Stark shift of vinylphosphine at 40 kV/cm

Treat vinylphosphine (SMILES C=CP), with the dihedral C–C–P–(lone pair) near 115°, as a rigid rotor with principal axes a, b and c, ignoring nuclear spin and any torsion or inversion (whose tunnelling can average away a component of a real dipole). Its calculated dipole (B3LYP/def2-SVPD) is 0.61 D along the a axis and 0.51 D along the c axis. With no angular momentum about the field, a state is a function of the field's direction n = (x, y, z) in the frame (a, b, c). In GHz, with its rounded rotational constants, a coupling of 0.5034 per D·kV/cm and L = −i n×∇ on the unit sphere,

H = 40.8 L_x² + 5.34 L_y² + 4.89 L_z² − 12.3x − 10.3z.

Bound its lowest eigenvalue E, and how well 40 kV/cm orients the dipole. All claims are about this model, not about experiment.

Bounds, including derived ones and any figure marked "at least", are rounded outwards (lower ones down, upper ones up), and the field term's minimum is rounded down. Gaps and percentages come from the printed bounds.

The field term alone gives E ≥ −16.0431. To use the kinetic energy, take Barta's bound E ≥ min Hψ/ψ with ψ = exp(k·n). The linear part of this local energy is (10.23k_x − 12.3)x + (46.14k_z − 10.3)z, when k_y = 0, and the rest is −40.8(n×k)_x² − 5.34(n×k)_y² − 4.89(n×k)_z². Cancelling the linear part, with k ≈ (1.2, 0, 0.223), proves E ≥ −9.11. The better choice k = (0.76, 0, 0.19) has

Hψ/ψ ≈ −4.525x − 1.533z − 0.193x² + 1.542xz − 4.297y² − 3.084z².

Add 4.3(x² + y² + z² − 1), which is zero, and complete the squares:

4.107(x + 0.1877z − 0.5509)² + 0.002656y² + 1.071(z − 0.3193)² − 5.656.

Done in exact fractions, this gives E ≥ −5.66.

From above, k = (0.93, 0, 0.21) has |⟨n⟩| = coth 2|k| − 1/(2|k|) = 0.520700, with |k| = 0.953415, and energy (0.520700/0.953415)(5.115·0.93² + 23.07·0.21² − 12.3·0.93 − 10.3·0.21). Hence E ≤ −4.456.

For a convergent ladder, keep the spherical harmonics up to J, and within the rest replace the field term by its minimum, about −16.0431. That lowers H and leaves only shell J + 1 coupled; higher shells lie above 4.89(J + 2)(J + 3) − 16.0431. At J = 0 the coupled levels solve E = −12.3²/[3(−5.81 − E)] − 10.3²/[3(30.10 − E)], the rest of shell 1 lies at 29.65, and the bound is the least of all these.

J | lower | Ritz (upper) | gap/|E| | time
0 | −11 | 0 | 245% | 5 ms
1 | −4.71 | −4.19 | 12% | 6 ms
2 | −4.4978 | −4.4913 | 0.14% | 6 ms
3 | −4.496517 | −4.496487 | 0.00067% | 10 ms
4 | −4.4965136 | −4.4965135 | 2.2×10⁻⁶% | 8 ms

So the exponentials miss E by 26% from below and 0.90% from above, and the ladder passes them at J = 1 and J = 2. Second-order perturbation theory, −(12.3²/10.23 + 10.3²/46.14)/3 = −5.70, is too low by at least 1.1. Harmonic libration about the field, with quanta 13.09 and 25.14, gives half their sum less 16.0431, or 3.072, too high by at least 7.5. Taken alone, the dipole along a gives [−3.8972, −3.8971] and the dipole along c gives [−0.75961, −0.75960]; their sum is too low by at least 0.16.

E is concave in the field, and its slope against the relative field is −√(12.3² + 10.3²)⟨cos⟩, for the angle between dipole and field. At 39.6 and 40.4 kV/cm it is at least −4.4216 and −4.57179, against at most −4.49651 midway. So (−4.4216 + 4.49651)/0.01 ≤ √(12.3² + 10.3²)⟨cos⟩ ≤ (−4.49651 + 4.57179)/0.01, and for vinylphosphine ⟨cos⟩ lies in [0.4669, 0.4693]. The last Ritz state has ⟨n⟩ = (0.513, 0, 0.116), uncertified, for a dipole along (0.767, 0, 0.642). The next eigenvalue of this H, 10.23 above E without a field, lies in [11.53357, 11.53358] by the last row's matrices, which is 16.0300 to 16.0301 above it.

Gaps and ratios use the printed bounds unless stated. Intermediate decimals and uncertified values are each rounded from full precision, but the libration estimate uses the printed ones. The comparisons with E use the table's best bounds, which are tighter than the worked exponentials'.